A one-dimensional complex A₂B₂C with contact forces

The real line holds two bosons A of mass 4 and charge −1, two bosons B of mass 2 and charge 1 and one particle C of mass 1 and charge 1. H = Σpᵢ²/2mᵢ + Σgᵢⱼδ(xᵢ − xⱼ) over ten pairs (ħ = 1), with the charges' products g(AA) = 1, g(AB) = −1, g(AC) = −1, g(BB) = 1 and g(BC) = 1. Is A₂B₂C stable, and where is the bottom E of its spectrum?

Decimal bounds are rounded outwards (lower ones down, upper ones up). Percentages come from the printed bounds.

A pair of reduced mass μ has the cusp exp(−κ|x|), with κ = −μg: κ(AA) = −1 × 2 = −2, κ(AB) = 1 × 4/3 = 4/3, κ(AC) = 1 × 4/5 = 4/5, κ(BB) = −1 × 1 = −1 and κ(BC) = −1 × 2/3 = −2/3. So AB is bound at −½ × 4/3 × 1 = −2/3 and AC is bound at −½ × 4/5 × 1 = −2/5.

Hall–Post: the internal kinetic energy is the sum of the pairs' relative ones with weights (mᵢ + mⱼ)/13, and each weight divides that pair's energy. Dropping the AA, BB and BC repulsion leaves E ≥ −4 × (2/3)/(6/13) − 2 × (2/5)/(5/13) = −1768/225 ≥ −7.8578.

Barta: E is at least the least Hψ/ψ of any positive ψ. The product ψ of the ten cusps cancels every δ, and decays in each gap at the rate a = Σκ of the pairs spanning it. With vᵢ = −∂ᵢ ln ψ/mᵢ, the 16 orderings up to reflection have
ordering | a | v | Hψ/ψ = −Σ½mv²
AABBC | 22/15, 104/15, 13/5, 4/15 | −11/30, −41/30, 13/6, 7/6, 4/15 | −4543/450
AABCB | 22/15, 104/15, 13/5, 1 | −11/30, −41/30, 13/6, 8/5, 1/2 | −4603/450
AACBB | 22/15, 104/15, 4, 1 | −11/30, −41/30, 44/15, 3/2, 1/2 | −1621/150
ABABC | 22/15, −1/5, 13/5, 4/15 | −11/30, 5/6, −7/10, 7/6, 4/15 | −167/50
ABACB | 22/15, −1/5, 13/5, 1 | −11/30, 5/6, −7/10, 8/5, 1/2 | −521/150
ABBAC | 22/15, −1/5, 2/15, 4/15 | −11/30, 5/6, −1/6, −1/30, 4/15 | −463/450
ABBCA | 22/15, −1/5, 2/15, 22/15 | −11/30, 5/6, −1/6, −4/3, 11/30 | −967/450
ABCAB | 22/15, −1/5, −1/5, 1 | −11/30, 5/6, 0, −3/10, 1/2 | −209/150
ABCBA | 22/15, −1/5, −1/5, 22/15 | −11/30, 5/6, 0, −5/6, 11/30 | −289/150
ACABB | 22/15, 2/15, 4, 1 | −11/30, 4/3, −29/30, 3/2, 1/2 | −829/150
ACBAB | 22/15, 2/15, −1/5, 1 | −11/30, 4/3, 1/6, −3/10, 1/2 | −727/450
BAABC | 1, −1/5, 13/5, 4/15 | −1/2, 3/10, −7/10, 7/6, 4/15 | −421/150
BAACB | 1, −1/5, 13/5, 1 | −1/2, 3/10, −7/10, 8/5, 1/2 | −147/50
BABAC | 1, −1/5, 2/15, 4/15 | −1/2, 3/10, −1/6, −1/30, 4/15 | −223/450
BACAB | 1, −1/5, −1/5, 1 | −1/2, 3/10, 0, −3/10, 1/2 | −43/50
BBAAC | 1, 4, 2/15, 4/15 | −1/2, −3/2, 29/30, −1/30, 4/15 | −661/150
The least value, in AACBB, proves E ≥ −1621/150 ≥ −10.8067. The rate between AB and ABC is −1/5, so ψ is not normalizable and is no trial state.

The v need not be a gradient. Squaring ∂ᵢ + mᵢvᵢ proves E ≥ −max Σ½mv² whenever the separation speeds of two neighbours, before and after their exchange, add up to at least −2g: −2 for AA, 2 for AB, 2 for AC, −2 for BB and −2 for BC. The optimum rounds to this, with v reversed and negated in mirror images.
ordering | v | Σ½mv²
AABBC | 0, −0.69, 1.2, 0.2, 0.01 | 2.43225
AABCB | 0, −0.71, 1.11, 0.59, −0.01 | 2.41445
AACBB | 0, −0.6, 1.79, 0.31, 0 | 2.41815
ABABC | −0.75, 0.02, 0.13, 1.1, 0.3 | 2.4142
ABACB | −0.74, 0.01, 0.19, 1.52, 0.32 | 2.4251
ABBAC | −0.72, 0.49, −0.51, 0.52, 0.81 | 2.40585
ABBCA | −0.47, 0.89, −0.11, −1.3, 0.41 | 2.4272
ABCAB | −0.79, 0.31, −0.4, 0.27, 0.93 | 2.435
ABCBA | −0.53, 0.81, 0, −0.81, 0.53 | 2.4358
ACABB | −0.68, 0.3, −0.09, 1.19, 0.19 | 2.4382
ACBAB | −0.68, 0.82, −0.47, 0.25, 0.89 | 2.399
BAABC | −0.82, 0.41, −0.51, 0.94, 0.15 | 2.42365
BAACB | −0.84, 0.41, −0.44, 1.39, 0.18 | 2.42745
BABAC | −1.06, −0.27, 0, 0.55, 1.05 | 2.42565
BACAB | −1.07, −0.17, 0, 0.17, 1.07 | 2.4054
BBAAC | −0.11, −1.11, 0.62, −0.2, 0.82 | 2.4292
In BAABC, for instance, BA has 1.23 + 0.77 = 2 with ABABC, AA has 2 × (−0.92) = −1.84, AB has 1.45 + 0.55 = 2 with BABAC and BC has −0.79 − 1.21 = −2 with BAACB. Hence E ≥ −2.4382.

For an upper bound, let the rate in a gap depend freely on the two groups that it separates: a = 2.3 for A–AB₂C, 1.4 for B–A₂BC, 0.58 for C–A₂B₂, 5.6 for A₂–B₂C, 1.3 for AB–ABC, 1.6 for AC–AB₂, 3.8 for B₂–A₂C and 2.6 for BC–A₂B.
ordering | probability, rounded to sum to 1 | v | Σ½mv² | contacts Σga
AABBC | 0.0187 | −0.575, −0.825, 1.5, 1.01, 0.58 | 5.461 | 2.3 − 5.6 + 2.6 + 0.58 = −0.12
AABCB | 0.0078 | −0.575, −0.825, 1.5, 1.2, 0.7 | 5.483 | 2.3 − 5.6 + 2.6 + 1.4 = 0.7
AACBB | 0.0053 | −0.575, −0.825, 1.8, 1.2, 0.7 | 5.573 | 2.3 − 5.6 + 3.8 + 1.4 = 1.9
ABABC | 0.0806 | −0.575, 0.5, −0.325, 1.01, 0.58 | 2.311 | −2.3 − 1.3 − 2.6 + 0.58 = −5.62
ABACB | 0.0334 | −0.575, 0.5, −0.325, 1.2, 0.7 | 2.333 | −2.3 − 1.3 − 2.6 + 1.4 = −4.8
ABBAC | 0.1309 | −0.575, 0.5, −0.15, 0.255, 0.58 | 1.232 | −2.3 + 1.3 − 1.6 − 0.58 = −3.18
ABBCA | 0.0330 | −0.575, 0.5, −0.15, −0.7, 0.575 | 1.840 | −2.3 + 1.3 + 1.6 − 2.3 = −1.7
ABCAB | 0.0667 | −0.575, 0.5, 0, −0.025, 0.7 | 1.403 | −2.3 + 1.3 − 1.3 − 1.4 = −3.7
ABCBA | 0.0203 | −0.575, 0.5, 0, −0.5, 0.575 | 1.823 | −2.3 + 1.3 + 1.3 − 2.3 = −2
ACABB | 0.0186 | −0.575, 0.7, −0.55, 1.2, 0.7 | 3.441 | −2.3 − 1.6 − 3.8 + 1.4 = −6.3
ACBAB | 0.0542 | −0.575, 0.7, 0.15, −0.025, 0.7 | 1.420 | −2.3 + 1.6 − 1.3 − 1.4 = −3.4
BAABC | 0.1323 | −0.7, 0.025, −0.325, 1.01, 0.58 | 1.891 | −1.4 + 1.3 − 2.6 + 0.58 = −2.12
BAACB | 0.0548 | −0.7, 0.025, −0.325, 1.2, 0.7 | 1.913 | −1.4 + 1.3 − 2.6 + 1.4 = −1.3
BABAC | 0.2150 | −0.7, 0.025, −0.15, 0.255, 0.58 | 0.8120 | −1.4 − 1.3 − 1.6 − 0.58 = −4.88
BACAB | 0.0548 | −0.7, 0.025, 0, −0.025, 0.7 | 0.9825 | −1.4 − 1.3 − 1.3 − 1.4 = −5.4
BBAAC | 0.0736 | −0.7, −1.2, 0.55, 0.255, 0.58 | 2.833 | 1.4 − 3.8 + 1.6 − 0.58 = −1.38
The unrounded entries give E ≤ −1.7360, and sums of 3, 8 and 24 such functions, with identical particles told apart and then symmetrized, give −1.7743, −1.8353 and −1.8720 (4.1 s).

Against E ≤ −1.8720, relative gaps are 320% for Hall–Post, 477% for Barta and 29% for the unrounded v, whose bound is −2.4228 (50 ms). Dropping the AA repulsion lowers that to −2.885. Dropping the BB repulsion lowers that to −2.971. Dropping the BC repulsion lowers that to −3.221.

The same bound on the fragments gives thresholds of at least −2.1974 for C + A₂B₂, at least −1.8295 for B + A₂BC, at least −1.4983 for AB + ABC, at least −1.4718 for AC + AB₂, at least −1.3447 for BC + A₂B, at least −1.1429 for A + AB₂C, at least −0.9236 for B₂ + A₂C and 0 for A₂ + B₂C. The upper bound is not below the value for C + A₂B₂, so stability is left open.